A conformal image of the disc, of degree 4

The region is the image of |z| < 1 under f = z + z²/2 + z³/6 + z⁴/16. Bound the lowest eigenvalue λ of the continuum −∇² with a hard wall.

Bounds are rounded outwards (lower ones down, upper ones up). Gaps and percentages come from the printed bounds.

Here f′ = 1 + z + z²/2 + z³/4. As (1 − z)f′ = 1 − z²/2 − z³/4 − z⁴/4 has a positive real part, f is close-to-convex and so one-to-one (Kaplan). Pulled back to the disc, with z = r exp(iθ), the problem is −∇²ψ = λ|f′|²ψ. The area is π(1 + 1/2 + 1/12 + 1/64) ≤ 1.59896π, so with j = 2.4048255…, Faber–Krahn gives λ ≥ j²/1.59896 ≥ 3.616. The trial state 1 − r² gives λ ≤ 1/(1/6 + 1/24 + 1/240 + 1/1920) ≤ 4.695. The torsion function solves −∇²w₁ = |f′|² term by term:

source | term of w₁ | ∫source×w₁/π
1 | (1 − r²)/4 | 221/1280
r² | (1 − r⁴)/16 | 0.059701
r⁴/4 | (1 − r⁶)/144 | 0.007628
r⁶/16 | (1 − r⁸)/1024 | 0.001161
2r × cos θ | (r − r³)/4 × cos θ | 103/1920
r³ × cos θ | (r − r⁵)/24 × cos θ | 0.013628
r⁵/4 × cos θ | (r − r⁷)/192 × cos θ | 0.002066
r² × cos 2θ | (r² − r⁴)/12 × cos 2θ | 13/2880
r⁴/2 × cos 2θ | (r² − r⁶)/64 × cos 2θ | 7/5120
r³/2 × cos 3θ | (r³ − r⁵)/32 × cos 3θ | 1/2560

The last column adds up to m₁ ≤ 0.31676. The disc with the same torsional rigidity πm₁ has a lower level (Kohler-Jobin), so λ ≥ j²/√(8m₁) ≥ 3.6329. Iterate −∇²wₙ₊₁ = |f′|²wₙ exactly, with mₙ = ∫|f′|²wₙ/π and m₀ = area/π. Then wₙ has the energy m₂ₙ₋₁/m₂ₙ, an upper bound, and the variance m₂ₙ₋₂/m₂ₙ − (m₂ₙ₋₁/m₂ₙ)². From below, Payne–Rayner's (∫ψ)² ≥ (4π/λ)∫ψ² gives λ²ⁿ⁺¹ ≥ 4/m₂ₙ, and Temple can use λ₂ ≥ 7.23, twice Faber–Krahn's bound (Krahn–Szegő).

n | m₂ₙ₋₁ | m₂ₙ | variance | Payne–Rayner | Temple | upper | Temple's gap/upper | time so far
1 | 0.3167575 | 0.08373177 | 4.785 | 3.6284 | 2.394 | 3.7831 | 37% | 2 ms
2 | 0.02283204 | 0.006257443 | 0.068 | 3.6402 | 3.629 | 3.6488 | 0.54% | 9 ms
3 | 0.001716526 | 0.0004709560 | 0.00234 | 3.6416 | 3.64411 | 3.64477 | 0.018% | 30 ms

The best mixtures of the first two, three and four iterates put λ in [3.6363, 3.6453], [3.644586, 3.644614] and [3.644611, 3.644612]. Against the last upper bound, Faber–Krahn is 0.79% too low, and Kohler-Jobin 0.32%.